Bottom of the lowest band, from local energies, in a body-centred tetragonal lattice with space group I4₁/acd

A particle in the infinite continuum has H = −∇² + V, where

V = −3 C₁
C₁ = sin 2x cos y sin z + sin x sin 2y cos z

The coordinates are the phases bᵢ·r of the conventional cell's reciprocal basis, so ∇² = ∂x² + ∂y² + 0.75∂z², with energies in units of ħ²b₁²/2m. Reciprocal vectors G = (h, j, l) have integer entries with h + j + l even, and |G|² = h² + j² + 0.75l². Bound the least energy E₀, which is measured from V's mean.

Bounds and percentage ranges are rounded outwards (lower limits down, upper ones up). Percentages come from the printed numbers.

Term by term V ≥ −(3×2) = −6, and subdividing the cell proves V ≥ v = −3.27. To improve on E₀ ≥ −3.27, write H = (∇ + ∇S)†·(∇ + ∇S) + ε, with S real and periodic. Here ε = V + ∇²S − |∇S|² is the local energy of exp(−S). The first term is nonnegative and annihilates exp(−S), so min ε ≤ E₀ ≤ max ε (Barta).

Build S from C₁. Each symmetrized wave C below has −∇²C = tC, so its coefficient in ∇Cᵢ·∇Cⱼ is that in CᵢCⱼ times (tᵢ + tⱼ − t)/2.

wave | t | size at most
C₁ | 5.75 | 2
C₂ = cos 2x − cos 2y | 4 | 2
C₃ = cos x sin y sin 2z | 5 | 1
C₄ = cos 2x cos 2z + cos 2y cos 2z | 7 | 2
C₅ = cos 3x sin y sin 2z − cos x sin 3y sin 2z | 13 | 2
C₆ = cos 4x + cos 4y | 16 | 2
C₇ = cos 4x cos 2z − cos 4y cos 2z | 19 | 2
C₈ = cos 4x cos 2y − cos 2x cos 4y | 20 | 2
C₉ = cos 3x sin 3y sin 2z | 21 | 1
C₁₀ = cos 4x cos 2y cos 2z + cos 2x cos 4y cos 2z | 23 | 2

C₁² = 1/4 − (1/8) C₂ + (1/4) C₃ − (1/8) C₄ − (1/4) C₅ − (1/8) C₆ + (1/8) C₇ − (1/8) C₈ − (1/4) C₉ + (1/8) C₁₀, so |∇C₁|² = 23/16 − (15/32) C₂ + (13/16) C₃ − (9/32) C₄ + (3/16) C₅ + (9/32) C₆ − (15/32) C₇ + (17/32) C₈ + (19/16) C₉ − (23/32) C₁₀

For S = s₁C₁, ε has mean −1.4375 s₁², and its terms include C₁ times −3 − 5.75 s₁.

The coefficient −12/23 would make ∇²S cancel V. Tuned for a term-by-term estimate, S = −0.52 C₁ gives
ε = −0.3887 − 0.01 C₁ + 0.12675 C₂ − 0.2197 C₃ + 0.07605 C₄ − 0.0507 C₅ − 0.07605 C₆ + 0.12675 C₇ − 0.14365 C₈ − 0.3211 C₉ + 0.19435 C₁₀.
The waves add up to at most 2.1494 in size, so E₀ ≥ −2.539.

Tuned for the true minimum, S = −0.42 C₁ gives
ε = −0.253575 − 0.585 C₁ + 0.0826875 C₂ − 0.143325 C₃ + 0.0496125 C₄ − 0.033075 C₅ − 0.0496125 C₆ + 0.0826875 C₇ − 0.0937125 C₈ − 0.209475 C₉ + 0.1267875 C₁₀.
Subdivision proves −0.845 ≤ ε ≤ 0.64 everywhere.

Since min ε is concave in S, it can be maximized numerically, and then proved by subdivision. The listed waves join S in order of their terms' sizes in the last ε above. The shortfall is measured from the upper end of −0.3885 ≤ E₀ ≤ −0.3884, which Ritz's method and a Schur complement give in 601 fully symmetric functions (the ground state is positive, so it has that symmetry).

waves in S | rounded coefficient of C₁ | E₀ ≥ | relative shortfall | time
C₁ | −0.42 | −0.845 | 118% | 0.3 s
+ C₉, C₁₀ | −0.42 | −0.843 | 117% (little gain) | 1.3 s
+ C₂, C₇, C₈ | −0.48 | −0.584 | 50% | 0.9 s
+ C₃, C₄, C₅, C₆ | −0.50 | −0.483 | 24% | 0.7 s
+ 10 more from the previous row's ε | −0.51 | −0.412 | 6.1% | 0.95 s

Second-order perturbation theory gives −3²×(1/4)/5.75 ≈ −0.3913, which is provably too low, by 0.72% to 0.75% of |E₀|.

Scale V by λ, and compare the first row's bound and relative shortfall with those of the Schur complement on the 4 functions of least t, which lowers λV among the rest to a floor proved afresh for each λ. Barta's bounds use the unrounded coefficients.

λ | E₀ at most | floor of λV | rounded coefficient in S | Barta | Schur
0.25 | −0.0244489 | −0.817 | −0.13 | −0.0664 (172%) | −0.0244521 (0.013%)
1 | −0.3884 | −3.27 | −0.42 | −0.845 (118%) | −0.3923 (1.0%)
4 | −5.03 | −13.1 | −1.1 | −6.74 (34%) | −7.33 (46%)
16 | −34.3 | −52.3 | −2.4 | −37.8 (10%) | −52.4 (53%)

Barta's bound is the higher only at λ = 4 and 16.